Cluster expansion of a lattice gas on the tetragonal lattice of chains: how to share the energy among clusters

The infinite tetragonal lattice of chains consists of the integer points (x, y, z), with metric R² = 3x² + 3y² + z². Each site has an occupation n = 0 or 1, and H = Σ V nᵢnⱼ + Σ W nᵢnⱼnₖ − Σ μ nᵢ, counting each pair once, with couplings labelled by symmetry class. W₁ acts on every image of the straight row (0,0,0), (0,0,1), (0,0,2) (1 per site). W₂ acts on every image of the right triangle (0,0,0), (1,0,0), (0,0,1) (8 per site).

class | R² | example | pairs per site
1 | 1 | (0,0,0) to (0,0,1) | 1
2 | 3 | (0,0,0) to (1,0,0) | 2
3 | 4 | (0,0,0) to (1,0,1), Δz = ±1 | 4

Bound the ground-state energy per site, E₀, for (V₁, V₂, V₃, W₁, W₂, μ) = (6, 2, 2, 1, 1, 4), (5, 1, 1, −1, 1, 20) and (3, 1, −1, −1, 1, 20).

With spatial averages θ = ⟨n⟩, P = ⟨nᵢnⱼ⟩ and T = ⟨nᵢnⱼnₖ⟩, the energy per site is E = V₁P₁ + 2V₂P₂ + 4V₃P₃ + W₁T₁ + 8W₂T₂ − μθ. If a cluster's energy ε averages to E over its symmetry images, then E₀ ≥ min ε. Equal shares divide each coefficient by the number of such terms in the cluster. Optimized shares, from a linear program, move weight between terms that are congruent under the lattice's symmetries. Consistent marginals also allow differences of congruent products that are not in H, which average to zero too. Every bound is checked exactly on all states. The clusters need not be nested, and a site's letter also stands for its value.

sites | cluster | terms in θ, P₁, P₂, P₃, T₁, T₂ | states up to symmetry
7 | a (0,0,−1), b (0,−1,0), c (−1,0,0), d (0,0,0), e (1,0,0), f (0,1,0), g (0,0,1) | 7, 2, 4, 8, 1, 8 | 36
8 | a (0,0,−1), b (1,0,−1), c (0,0,0), d (1,0,0), e (0,1,0), f (1,1,0), g (0,0,1), k (1,0,1) | 8, 4, 6, 8, 2, 12 | 88
12 | a (0,0,0), b (1,0,0), c (0,1,0), d (1,1,0), e (0,0,1), f (1,0,1), g (0,1,1), k (1,1,1), l (0,0,2), m (1,0,2), o (0,1,2), p (1,1,2) | 12, 8, 12, 16, 4, 32 | 378
14 | a (0,0,−2), b (0,0,−1), c (0,−1,0), d (−1,0,0), e (0,0,0), f (1,0,0), g (0,1,0), k (0,−1,1), l (−1,0,1), m (0,0,1), o (1,0,1), p (0,1,1), r (0,0,2), s (0,0,3) | 14, 9, 8, 16, 4, 24 | 1812

The 7-site cluster can be checked by hand. The table below lists its states up to symmetry, with their sums of the terms in θ, P₁, P₂, P₃, T₁, T₂, and their energies.
For (6, 2, 2, 1, 1, 4), equal shares for (θ, P₁, P₂, P₃, T₁, T₂) are (−4/7, 3, 1, 1, 1, 1), which gives ε₁ ≥ −16/7. Adding −(2/21)(a + g) + (5/21)(b + c + e + f) − (16/21)d, which averages to 0, gives ε₁′ ≥ −4/3.
For (5, 1, 1, −1, 1, 20), equal shares are (−20/7, 5/2, 1/2, 1/2, −1, 1), which gives ε₂ ≥ −92/7. Adding −(8/7)(a + g) + (19/14)(b + c + e + f) − (22/7)d, which averages to 0, gives ε₂′ ≥ −10.
For (3, 1, −1, −1, 1, 20), equal shares are (−20/7, 3/2, 1/2, −1/2, −1, 1), which gives ε₃ ≥ −148/7. Adding (11/21)(a + g) + (71/42)(b + c + e + f) − (164/21)d, which averages to 0, gives ε₃′ ≥ −40/3.

abcdefg | sums of its terms | 7ε₁ | 3ε₁′ | 14ε₂ | 2ε₂′ | 14ε₃ | 6ε₃′
0000000 | 0, 0, 0, 0, 0, 0 | 0 | 0 | 0 | 0 | 0 | 0
0000001 | 1, 0, 0, 0, 0, 0 | −4 | −2 | −40 | −8 | −40 | −14
0000010 | 1, 0, 0, 0, 0, 0 | −4 | −1 | −40 | −3 | −40 | −7
0000011 | 2, 0, 0, 1, 0, 0 | −1 | 0 | −73 | −10 | −87 | −24
0000110 | 2, 0, 0, 0, 0, 0 | −8 | −2 | −80 | −6 | −80 | −14
0000111 | 3, 0, 0, 2, 0, 0 | 2 | 2 | −106 | −12 | −134 | −34
0001000 | 1, 0, 0, 0, 0, 0 | −4 | −4 | −40 | −12 | −40 | −64
0001001 | 2, 1, 0, 0, 0, 0 | 13 | 3 | −45 | −15 | −59 | −69
0001010 | 2, 0, 1, 0, 0, 0 | −1 | −2 | −73 | −14 | −73 | −68
0001011 | 3, 1, 1, 1, 0, 1 | 30 | 11 | −57 | −14 | −85 | −70
0001110 | 3, 0, 2, 0, 0, 0 | 2 | 0 | −106 | −16 | −106 | −72
0001111 | 4, 1, 2, 2, 0, 2 | 47 | 19 | −69 | −13 | −111 | −71
0010100 | 2, 0, 0, 0, 0, 0 | −8 | −2 | −80 | −6 | −80 | −14
0010101 | 3, 0, 0, 2, 0, 0 | 2 | 2 | −106 | −12 | −134 | −34
0010110 | 3, 0, 0, 0, 0, 0 | −12 | −3 | −120 | −9 | −120 | −21
0010111 | 4, 0, 0, 3, 0, 0 | 5 | 4 | −139 | −14 | −181 | −44
0011100 | 3, 0, 2, 0, 0, 0 | 2 | 0 | −106 | −16 | −106 | −72
0011101 | 4, 1, 2, 2, 0, 2 | 47 | 19 | −69 | −13 | −111 | −71
0011110 | 4, 0, 3, 0, 0, 0 | 5 | 2 | −139 | −18 | −139 | −76
0011111 | 5, 1, 3, 3, 0, 3 | 64 | 27 | −81 | −12 | −137 | −72
0110110 | 4, 0, 0, 0, 0, 0 | −16 | −4 | −160 | −12 | −160 | −28
0110111 | 5, 0, 0, 4, 0, 0 | 8 | 6 | −172 | −16 | −228 | −54
0111110 | 5, 0, 4, 0, 0, 0 | 8 | 4 | −172 | −20 | −172 | −80
0111111 | 6, 1, 4, 4, 0, 4 | 81 | 35 | −93 | −11 | −163 | −73
1000001 | 2, 0, 0, 0, 0, 0 | −8 | −4 | −80 | −16 | −80 | −28
1000011 | 3, 0, 0, 2, 0, 0 | 2 | 1 | −106 | −17 | −134 | −41
1000111 | 4, 0, 0, 4, 0, 0 | 12 | 6 | −132 | −18 | −188 | −54
1001001 | 3, 2, 0, 0, 1, 0 | 37 | 13 | −64 | −20 | −92 | −80
1001011 | 4, 2, 1, 2, 1, 2 | 68 | 27 | −55 | −16 | −111 | −78
1001111 | 5, 2, 2, 4, 1, 4 | 99 | 41 | −46 | −12 | −130 | −76
1010101 | 4, 0, 0, 4, 0, 0 | 12 | 6 | −132 | −18 | −188 | −54
1010111 | 5, 0, 0, 6, 0, 0 | 22 | 11 | −158 | −19 | −242 | −67
1011101 | 5, 2, 2, 4, 1, 4 | 99 | 41 | −46 | −12 | −130 | −76
1011111 | 6, 2, 3, 6, 1, 6 | 130 | 55 | −37 | −8 | −149 | −74
1110111 | 6, 0, 0, 8, 0, 0 | 32 | 16 | −184 | −20 | −296 | −80
1111111 | 7, 2, 4, 8, 1, 8 | 161 | 69 | −28 | −4 | −168 | −72

For (6, 2, 2, 1, 1, 4), take particles only where 2x + 2y + z ≡ 0 mod 4 (4-site cell, space group I4/mmm). Its moments (θ, P₁, P₂, P₃, T₁, T₂) are (1/4, 0, 0, 0, 0, 0), so E₀ ≤ −1. The table gives a lowest state of each cluster under equal shares, and its lower bounds. Gaps, in brackets, are relative to the ordering energy (a uniformly random configuration’s energy minus this one’s), 29/8 + 1 = 37/8. Consistent marginals gain nothing over optimized shares on these clusters.

sites | lowest state | equal | optimized
7 | 0110110 | −16/7 (28%) | −4/3 (7.2%)
8 | 01001001 | −3/2 (11%) | −1
12 | 011000000110 | −4/3 (7.2%) | −1
14 | 01000001101101 | −12/7 (15%) | −1

So E₀ = −1. On 7 sites equal shares pick 0110110, which, averaged over the cluster's symmetries, gives ⟨b⟩ = 1 but ⟨a⟩ = 0, although these are congruent.

For (5, 1, 1, −1, 1, 20), take particles only where z ≡ 0 mod 2 (2-site cell, space group P4/mmm). Its moments are (1/2, 0, 1/2, 0, 0, 0), so E₀ ≤ −9. Gaps, in brackets, are relative to the ordering energy, −51/8 + 9 = 21/8. Consistent marginals gain nothing over optimized shares on these clusters.

sites | lowest state | equal | optimized
7 | 1110111 | −92/7 (158%) | −10 (38%)
8 | 11001111 | −12 (114%) | −9
12 | 111100001111 | −12 (114%) | −9
14 | 10110111101101 | −760/63 (117%) | −9

So E₀ = −9. On 7 sites equal shares pick 1110111, which gives ⟨d⟩ = 0 but ⟨a⟩ = 1.

For (3, 1, −1, −1, 1, 20), take vacancies only at (0,0,0), with periods (0,0,2), (1,1,0), (1,−1,0) (4-site cell, space group P4/mmm). Its moments are (3/4, 1/2, 1/2, 1/2, 1/2, 1/4), so E₀ ≤ −13. Gaps, in brackets, are relative to the ordering energy, −71/8 + 13 = 33/8. Consistent marginals gain nothing over optimized shares on these clusters.

sites | lowest state | equal | optimized
7 | 1110111 | −148/7 (197%) | −40/3 (8.1%)
8 | 11001111 | −16 (73%) | −13
12 | 111101101111 | −43/3 (32%) | −13
14 | 11110111101111 | −120/7 (100.4%) | −13

So E₀ = −13.

The linear programs for the two largest clusters took 0.1 s on 12 sites and 0.9 s on 14 sites.